Twisting H₆⁵⁺

In shape I: Nucleus 1 (charge 1) is at (0,0,1.1); nucleus 2 (charge 1) is at (0,0,−1.1); nuclei 3,4 (charge 1) are at height z = 1.98, 1.32 from the z axis, at azimuths 0° and 180°; nuclei 5,6 (charge 1) are at height z = −1.98, 1.32 from the z axis, at azimuths 0° and 180°. They are held fixed. The last azimuths are increased by 30° in II, 60° in III and 90° in IV. An electron in ℝ³ has H = −½Δ − Σ Zᵢ/rᵢ in atomic units, Zᵢ being the 6 charges and rᵢ its distances to them. How do I, II, III and IV rank by the ground energy E, and by E + U with the nuclear repulsion U?

Bounds are rounded outwards (lower ones down, upper ones up). Differences and the percentage come from the printed bounds.

First, each one's point group, its repulsion, and the upper bound from an atomic orbital exp(−Zᵢrᵢ) on the best site:
I (D₂h): U = 4/√2.5168 + 1/2.2 + 2/2.64 + 4/√11.2288 + 2/3.96 + 2/√22.6512 is in [5.852458, 5.852459]. Site 1 feels the potential 2/1.59 + 1/2.2 + 2/3.35 ≈ 2.31, and gives E ≤ −2.65.
II (D₂): U = 4/√2.5168 + 1/2.2 + 2/2.64 + 4/√11.2288 + 2/4.018516 + 2/4.710024 is in [5.849502, 5.849503]. Site 1 is as in I.
III (D₂): U = 4/√2.5168 + 1/2.2 + 2/2.64 + 4/√11.2288 + 2/√17.424 + 2/√20.9088 is in [5.843700, 5.843701]. Site 1 is as in I.
IV (D₂d): U = 4/√2.5168 + 1/2.2 + 2/2.64 + 4/√11.2288 + 4/√19.1664 is in [5.840851, 5.840852]. Site 1 is as in I.

By Lieb's monotonicity theorem, E can't fall if none of the 15 distances shrinks. No matching of equal nuclei does that for any two of I, II, III and IV.

Write E = −k²/2. Relative to −½Δ + k²/2, each k/rᵢ has the eigenvalue 1/n on the nth shell of Sturmians (hydrogen orbitals with exponent k) about its site. Raising these to 1/(N+1) past shell N can only strengthen the attraction, and dropping them only weaken it, so finite matrices enclose E (Birman–Schwinger). The table has these enclosures, and how many of the 6 pairs they order.
N | I | II | III | IV | by E | by E+U | time
2 | [−3.83, −1.75] | [−3.83, −1.75] | [−3.83, −1.75] | [−3.83, −1.75] | 0 | 0 | 40 ms
4 | [−2.97, −2.55] | [−2.97, −2.55] | [−2.97, −2.55] | [−2.97, −2.55] | 0 | 0 | 40 ms
6 | [−2.873, −2.788] | [−2.873, −2.788] | [−2.872, −2.787] | [−2.871, −2.787] | 0 | 0 | 90 ms
8 | [−2.860, −2.833] | [−2.859, −2.833] | [−2.859, −2.832] | [−2.858, −2.831] | 0 | 0 | 0.2 s
12 | [−2.8535, −2.8460] | [−2.8530, −2.8456] | [−2.8522, −2.8448] | [−2.8518, −2.8444] | 0 | 3 | 1.3 s

N = 12 leaves open I/II, I/III, I/IV, II/III, II/IV, III/IV in E, and I/II, II/III, III/IV in E + U. The ground state is invariant under its point group, and the same shells give a floor ρ under the second invariant level. So an invariant Gaussian trial function with variance σ² has Temple's E ≥ ⟨H⟩ − σ²/(ρ − ⟨H⟩).
I: 142 functions (6.4 s) give E ≤ ⟨H⟩ ≤ −2.8506520 and σ² ≤ 6.82×10⁻⁵; with ρ = −1.9, E(I) ≥ −2.8506520 − 6.82×10⁻⁵/0.950652 ≥ −2.850724.
II: 182 functions (6.7 s) give E ≤ ⟨H⟩ ≤ −2.8502355 and σ² ≤ 6.31×10⁻⁵; with ρ = −1.9, E(II) ≥ −2.8502355 − 6.31×10⁻⁵/0.9502355 ≥ −2.850302.
III: 182 functions (6.7 s) give E ≤ ⟨H⟩ ≤ −2.8494142 and σ² ≤ 5.63×10⁻⁵; with ρ = −1.9, E(III) ≥ −2.8494142 − 5.63×10⁻⁵/0.9494142 ≥ −2.849474.
IV: 142 functions (6.0 s) give E ≤ ⟨H⟩ ≤ −2.8490095 and σ² ≤ 5.28×10⁻⁵; with ρ = −1.9, E(IV) ≥ −2.8490095 − 5.28×10⁻⁵/0.9490095 ≥ −2.849066.

With the best bounds above, the differences in E are II − I in [0.00035, 0.00049], III − II in [0.00076, 0.00089] and IV − III in [0.00034, 0.00047]. So I < II < III < IV. The widest enclosure is 4.5% of the least difference between I and IV, 0.001586. The differences in E + U are III − IV in [0.00238, 0.00251], II − III in [0.00491, 0.00505] and I − II in [0.00246, 0.00261]. So IV < III < II < I.